Moment hierarchy for a compass-type model on a six-coordinated hexagonal net, K = (−1, −0.3)

Spins 1/2 with Pauli matrices σ = (X, Y, Z) sit on an infinite six-coordinated hexagonal net. Its 3D cell has three sites (A1 to A3), and A1(0,0,1) is A1 shifted by (0,0,1) cells. Each cell's nine bonds form two symmetry classes:
class 1, K₁ = −1: x-bonds A1–A1(0,0,1), A2–A2(0,0,1), A3–A3(0,0,1) (making chains)
class 2, K₂ = −0.3: y-bonds A1–A2(0,−1,0), A1–A3(1,0,2), A2–A3(1,1,0); z-bonds A1–A2, A1–A3(0,0,2), A2–A3 (making separate nets)
H = Σ K σᵞᵢσᵞⱼ counts each bond once. Here γ is the bond's own axis. Bound the ground-state energy per site, e.

Bounds and proved ranges are rounded outwards (lower ends down, upper ends up). Gaps and percentages come from the printed numbers.

Let k₁, k₂ be the means of ⟨σᵞσᵞ⟩ over each class. Then e = −k₁ − 0.6 k₂. A symmetry that permutes the bonds' axes permutes X, Y and Z with them, by a rotation that includes time reversal if the permutation is odd. Squares give a first bound. Products are symmetrized, so that anticommuting strings cancel, and a string outside H is bounded by ±1.
Call A1 site 0 and A1(0,0,1), A1(0,0,−1), A2(0,−1,0), A3(1,0,2), A2, A3(0,0,2) sites 1 to 6, with T₁ = X₀X₁+X₀X₂ and T₂ = Y₀Y₃+Y₀Y₄+Z₀Z₅+Z₀Z₆. For V = −2.2 + T₁ + 0.3 T₂,
  0 ≤ V² = 4.84 − 4.4 T₁ − 1.32 T₂ + T₁² + 0.6 T₁T₂ + 0.09 T₂².
On average T₁ = 2k₁, T₂ = 4k₂, T₁² ≤ 4, T₁T₂ = 0 and T₂² ≤ 8, so −8.8 k₁ − 5.28 k₂ ≥ −9.56.
Multiplying by 5/44 gives e ≥ −1.0864.

Any state bounds e from above. These repeat a unit along the given cell vectors, perhaps with commuting or disjoint gates on top, so that interval arithmetic can evaluate them on the infinite lattice.
optimized unit | repeated by | e ≤
three unentangled spins | (1,0,0) (0,1,0) (0,0,1) | −1 + 10⁻⁶
three spins with 9 commuting gates exp(−iθSᶻSᶻ), one a bond, in local axes | (1,0,0) (0,1,0) (0,0,1) | −1.0223
one 16-site and one 8-site cluster | (1,1,−3) (1,0,2) (0,1,3) | −1.0037
one 14-site and one 7-site cluster joined by three 4-site gates | (1,1,−3) (1,0,2) (0,1,2) | −1.0037

The matrix ⟨P†Q⟩ over any list of operators is positive semidefinite in every state. A ground state averaged over symmetries keeps its energy, so entries can be equated under translations and 12 point operations, and many vanish or coincide by spin symmetries and time reversal. Optimizing over the remaining entries, or moments, is a semidefinite program, whose dual certificate is verified in interval arithmetic. The list is centred on A1, with 1 included, and reach is the sum of an operator's sites' distances from the centre, in bonds. For example, with A1, A1(0,0,1), A2(0,−1,0), A2 as sites 0 to 3, the matrix's real part includes
P \ Q | X₀ | X₁ | iY₀Z₃ | iZ₀Y₂
X₀ | 1 | k₁ | −k₂ | k₂
X₁ | k₁ | 1 | 0 | 0
iY₀Z₃ | −k₂ | 0 | 1 | 0
iZ₀Y₂ | k₂ | 0 | 0 | 1

rung | operators added (how many) | moments | e ≥ | relative gap to −1.0223 | uncertified k₁, k₂ | seconds
1 | X, Y, Z to reach 1 (21); H's own bond strings to reach 1 (6) | 5 | −1.0863 | 6.3% | 0.92, 0.28 | <0.1
2 | X, Y, Z to reach 4 (567); H's own bond strings to reach 6 (152) | 485 | −1.0863 | 6.3% | 0.92, 0.28 | 0.4
3 | other Pauli strings on bonds to reach 4 (368) | 603 | −1.0303 | 0.78% | 0.97, 0.10 | 0.6
4 | products of spins two steps apart to reach 2 (333) | 1103 | −1.0278 | 0.54% | 0.97, 0.10 | 2
5 | three-spin products to reach 3 (1215) | 1347 | −1.0241 | 0.18% | 0.97, 0.09 | 3
6 | H's own bond strings to reach 7 (346); other Pauli strings on bonds to reach 5 (1024); products of spins two steps apart to reach 4 (1845) | 4494 | −1.0234 | 0.11% | 0.97, 0.08 | 46
Three-spin products live on connected triples.

Starting from rung 5's −1.0241, each group of operators is either dropped or extended by one shell, and the extensions' gains were used to choose rung 6:
operators | e ≥ if dropped | next reach (how many) | moments | e ≥ if extended
X, Y, Z | −1.0241 | not run | – | –
H's own bond strings | −1.0247 | 7 (346) | 2310 | −1.0239
other Pauli strings on bonds | −1.0242 | 5 (1024) | 1696 | −1.0240
products of spins two steps apart | −1.0243 | 3 (513) | 1672 | −1.0239
three-spin products | −1.0278 | 4 (1431) | 2263 | −1.0240
Dropping three-spin products costs most, 0.0037 or 206% of that rung's gap. Adding other Pauli strings on bonds gained 0.056 at first, but only 0.0001 of that is lost by dropping them now.

Rung 6 raises the −1.0864 worked out above to −1.0234, with a separate certificate that isn't printed. So −1.0234 ≤ e ≤ −1.0223. Diagonalizing 12 sites with periods (1,1,−2) (1,0,1) (0,1,1) gives an uncertified −1.0234. Minimizing and maximizing a mean under rung 5 and e ≤ −1.0223 bounds it too.
symmetry-averaged mean | rung 6, uncertified | best trial state | proved range
k₁ | 0.975 | 0.978 | 0.956 to 0.986
k₂ | 0.081 | 0.074 | 0.060 to 0.111

At other values of K₂, rung 5 and a state with commuting gates, its repeating unit and angles chosen afresh for each row, give these bounds, beside the rung's uncertified means:
K₂ | e ≥ | e ≤ | relative gap | k₁ | k₂
−0.9 | −1.2925 | −1.1882 | 8.8% | 0.59 | 0.39
−0.7 | −1.1603 | −1.1171 | 3.9% | 0.78 | 0.27
−0.5 | −1.0737 | −1.0610 | 1.2% | 0.91 | 0.17
−0.1 | −1.0026 | −1.0024 | 0.020% | 1.00 | 0.03
0.1 | −1.0026 | −1.0024 | 0.020% | 1.00 | −0.03
0.5 | −1.0737 | −1.0610 | 1.2% | 0.91 | −0.17